Three different atoms in a one-dimensional trap

Atoms A, B and C of masses 2, 1 and 1 move on a continuous line, each in a harmonic trap with ħ = ω = 1. Pairs repel by gδ(x − x′), with g(AB) = 0.5, g(AC) = 10 and g(BC) = 5. E is the second level of even parity of the internal motion, without the centre of mass's ½.

Bounds are rounded outwards (lower ones down, upper ones up). Gaps come from the printed numbers.

In mass-scaled coordinates this is a plane oscillator, where a pair of reduced mass μ makes a δ line of strength γ = g√μ: 0.5√(2/3) = 0.40825 for AB, 10√(2/3) = 8.1650 for AC and 5√(1/2) = 3.5355 for BC. Each ordering fills a wedge of angle φ, with cos²φ = (2/3) × (2/3)/2² = 1/9 (70.529°) for BAC, cos²φ = (2/3) × (1/2)/1² = 1/3 (54.736°) for ABC and cos²φ = (2/3) × (1/2)/1² = 1/3 (54.736°) for ACB. Free levels are 1, 3, 3, 3, 5, 5, 5, 5, …, and hard cores on all three pairs give 1 + 180°/54.736° in ABC, so 3 ≤ E ≤ 4.289.

In the free states with (2, 0), (1, 1) and (0, 2) quanta along and across AB, √π V = 0.40825 × [[1, 0, 0], [0, 0, 0], [0, 0, 1/2]] + 8.1650 × [[11/27, −4/27, 4/27], [−4/27, 8/27, 10/27], [4/27, 10/27, 43/54]] + 3.5355 × [[1/3, 0, 1/3], [0, 2/3, −1/3], [1/3, −1/3, 1/2]] ≈ [[4.913, −1.210, 2.388], [−1.210, 4.776, 1.846], [2.388, 1.846, 8.474]], with eigenvalues 2.202, 6.021 and 9.940, so first order estimates 3 + 2.202/√π = 4.242.

Weinstein weakens each line by letting it act on only n Hermite modes. With G their free resolvent, each negative eigenvalue of 1/γ + G(ε) is a level lifted above ε. Take ε = 3.09 and the mode exp(−x²/2), which leaves 2.59 for the motion across. On one line G = Γ(−1.045)/2Γ(−0.545) = −3.06070. Between lines √π G = Σⱼ C(2j, j) 4⁻ʲ cos²ʲφ/(2j + 1 − ε):
AB and AC: −1/2.09 − (1/18)/0.09 + (1/216)/1.91 + (5/11664)/3.91 + 4.17×10⁻⁵/5.91 + …, so the whole series gives G = −0.61678
AB and BC: −1/2.09 − (1/6)/0.09 + (1/24)/1.91 + (5/432)/3.91 + (35/10368)/5.91 + …, so G = −1.30035
AC and BC: −1/2.09 − (1/6)/0.09 + (1/24)/1.91 + (5/432)/3.91 + (35/10368)/5.91 + …, so G = −1.30035.
On AB, AC and BC, 1/γ + G = [[2.44949 − 3.06070, −0.61678, −1.30035], [−0.61678, 0.12247 − 3.06070, −1.30035], [−1.30035, −1.30035, 0.28284 − 3.06070]], with eigenvalues −4.62, −1.71 and −0.0020. Of four free levels under 3.09, one can stay, so E ≥ 3.09. At 3.14, [[0.519, −0.486, −0.921], [−0.486, −1.808, −0.921], [−0.921, −0.921, −1.648]] lifts two of four, too few.

Rayleigh–Ritz with polynomials in each wedge's polar coordinates gives upper bounds. Gaps are relative to the shift from 3, about 0.682.
n | trial functions | lower | upper | gap | time
1 | hard cores | 3.09 | 4.29 | 176% | 0.12 s
2 | 19 | 3.681 | 3.732 | 7.5% | 0.13 s
4 | 61 | 3.68195 | 3.68211 | 0.023% | 0.15 s
8 | 127 | 3.682048 | 3.682086 | 0.0056% | 0.22 s
16 | 271 | 3.682073 | 3.682086 | 0.0019% | 0.39 s
32 | 433 | 3.6820813 | 3.6820854 | 0.00060% | 0.97 s
So 3.6820813 ≤ E ≤ 3.6820854. Eight modes give 3.676 without AB (whose trial ⟨V⟩ is 0.005), 3.144 without AC (whose trial ⟨V⟩ is 0.003) and 3.064 without BC (whose trial ⟨V⟩ is 0.225).

The same methods enclose the other low levels of this symmetry.
level | free | bounds (lower at n = 8) | all cores hard
lowest | 1 | [2.5119, 2.5131] | 1 + 180°/70.529° ≈ 3.552 in BAC
third | 3 | [3.949792, 3.949825] | 1 + 180°/54.736° ≈ 4.289 in ACB
fourth | 3 | [4.4389, 4.4422] | 3 + 180°/70.529° ≈ 5.552 in BAC
fifth | 5 | [5.288846, 5.288851] | 1 + 360°/70.529° ≈ 6.104 in BAC
sixth | 5 | [5.63926, 5.63939] | 3 + 180°/54.736° ≈ 6.289 in ABC

Scaling all couplings:
g(AB), g(AC), g(BC) | lower at n = 16 | upper
0.05, 1, 0.5 | 3.1231815 | 3.1231830
0.25, 5, 2.5 | 3.490171 | 3.490188
1, 20, 10 | 3.8149425 | 3.8149512
5, 100, 50 | 4.0646282 | 4.0646328